Bounds on the magnetization curve of the spin-1/2 Heisenberg antiferromagnet on the bilayer Shastry–Sutherland lattice, J = (1, 2/3, 1/2)

Spins 1/2 sit on the infinite bilayer Shastry–Sutherland lattice. Its 2D cell has eight sites (A1 to A8), and A2(0,1) is A2 shifted by (0,1) cells. Each cell's 24 bonds form three symmetry classes:
class 1, J₁ = 1: A1–A2, A1–A2(0,1), A1–A3, A1–A3(−1,0), A2–A4, A2–A4(−1,0), A3–A4, A3–A4(0,1), A5–A6, A5–A6(1,0), A5–A8, A5–A8(0,−1), A6–A7, A6–A7(0,−1), A7–A8, A7–A8(−1,0) (in a layer, making separate nets)
class 2, J₂ = 2/3: A1–A4(−1,1), A2–A3, A5–A7(1,−1), A6–A8 (in a layer, making dimers)
class 3, J₃ = 1/2: A1–A7, A2–A6, A3–A8, A4–A5 (rungs, making dimers)
H = Σ J Sᵢ·Sⱼ − h Σ Sᶻᵢ counts each bond once, with ħ = 1. Bound the ground-state energy per site e at every h ≥ 0, and the field h* at which all spins become polarized.

Decimal bounds and ranges are rounded outwards (lower ends down, upper ends up). Gaps and the trial energy's size come from the rounded bounds.

Let c₁, c₂, c₃ be the mean of ⟨S·S⟩ over each class, and m that of ⟨Sᶻ⟩. Then e = 2c₁ + (1/3)c₂ + (1/4)c₃ − hm. A piece with total spin T has Tᶻ ≤ T, so any rising line under its levels, plotted against T, is an operator inequality in Tᶻ. Averaged over the piece's symmetry copies, it holds for these means in any state. S₁, S₂, … are a piece's spins as listed, and a sum of spins shares its letter with its quantum number.

The bond A1–A2 has levels −3/4, 1/4 at T = 0, 1, so c₁ ≥ max[−3/4, 2m − 3/4].
The bond A1–A4(−1,1) likewise gives c₂ ≥ max[−3/4, 2m − 3/4].
The bond A1–A7 likewise gives c₃ ≥ max[−3/4, 2m − 3/4].
(a) On the triangle {A1, A2, A3}, T = S₁+S₂+S₃ gives S₁·S₂ + S₁·S₃ + S₂·S₃ = (1/2)T(T+1) − 9/8. Its lowest level for each T is −3/4, 3/4 at T = 1/2, 3/2, and Tᶻ averages to 3m. So
  2c₁ + c₂ ≥ max[−3/4, (9/2)m − 3/2].
(b) On the 5-site piece {A1, A2(0,1), A3(−1,0), A2, A3}, K = S₄+S₅, L = S₂+S₃+K and T = S₁+L give 2S₁·L + S₄·S₅ = T(T+1) − L(L+1) + (1/2)K(K+1) − 3/2. Its lowest level for each T is −11/4, −11/4, 9/4 at T = 1/2, 3/2, 5/2, and Tᶻ averages to 5m. So
  8c₁ + c₂ ≥ max[−11/4, 25m − 41/4].

Minimizing e under these, with c₁ ≤ 1/4, c₂ ≤ 1/4, c₃ ≤ 1/4 and |m| ≤ 1/2, gives a broken line:
h | optimal c₁, c₂, c₃ | optimal m | e ≥
0 to 1/2 | −1/3, −1/12, −3/4 | 0 | −127/144
1/2 to 1 | −1/3, −1/12, −5/12 | 1/6 | −115/144 − (1/6)h
1 to 14/3 | −47/132, 13/132, −47/132 | 13/66 | −1217/1584 − (13/66)h
above 14/3 | 1/4, 1/4, 1/4 | 1/2 | 31/48 − (1/2)h
As e is concave in h, and its slope is at least −1/2, only the corners need proof, each by a positive combination of the inequalities:
  h = 0: e = (1/4)c₃ + (1/9)(2c₁ + c₂) + (2/9)(8c₁ + c₂) ≥ −3/16 − 1/12 − 11/18 = −127/144
  h = 1/2: e = (1/4)(c₃ − 2m) + (1/9)(2c₁ + c₂) + (2/9)(8c₁ + c₂) ≥ −3/16 − 1/12 − 11/18 = −127/144
  h = 1: e = (1/4)(c₃ − 2m) + (1/18)(4c₁ + 2c₂ − 9m) + (2/9)(8c₁ + c₂) ≥ −3/16 − 1/6 − 11/18 = −139/144
  h = 14/3: e = (4/3)(c₁ − 2m) + (1/4)(c₃ − 2m) + (1/6)(4c₁ + 2c₂ − 9m) ≥ −1 − 3/16 − 1/2 = −27/16

Trial states give upper bounds. In the cone state the spins have azimuth 0° at A1, 180° at A2, 180° at A3, 0° at A4, 180° at A5, 0° at A6, 180° at A7, 0° at A8 in every cell, and one polar angle θ. So e ≤ −(23/48) sin²θ + (31/48) cos²θ − (1/2)h cos θ, which is least at cos θ = (2/9)h, up to 1.
State 1 has A1, A4, A6 and A8 down and the rest up: c₁ = −1/4, c₂ = 1/4, c₃ = −1/4 and m = 0, so e ≤ −23/48.
State 2 has all spins up: c₁ = 1/4, c₂ = 1/4, c₃ = 1/4 and m = 1/2, so e ≤ 31/48 − (1/2)h.

The pieces are added one at a time below. Gaps are relative to 0.479, the size of the trial energy at h = 0. The last column is what the inequalities allow once e is at most the trial energy, before that is rounded.
h | e ≥ from bonds | with (a) | with (b) | e ≤ | gap | m over its saturated value
0 | −1.938 | −1.105 | −0.882 | −0.479 (state 1) | 84% | ≤ 0.52
1 | −1.938 | −1.167 | −0.966 | −0.534 (cone) | 90% | ≤ 0.63
2 | −1.938 | −1.292 | −1.163 | −0.701 (cone) | 96% | ≤ 0.74
3 | −1.938 | −1.417 | −1.360 | −0.979 (cone) | 80% | 0.07 to 0.85
4 | −1.938 | −1.577 | −1.557 | −1.368 (cone) | 39% | 0.27 to 0.96

Above h = 14/3 the lower bound equals the polarized state's energy, so h* ≤ 14/3. The cone is lower than that state up to h = 9/2. So 4.500 ≤ h* ≤ 4.667.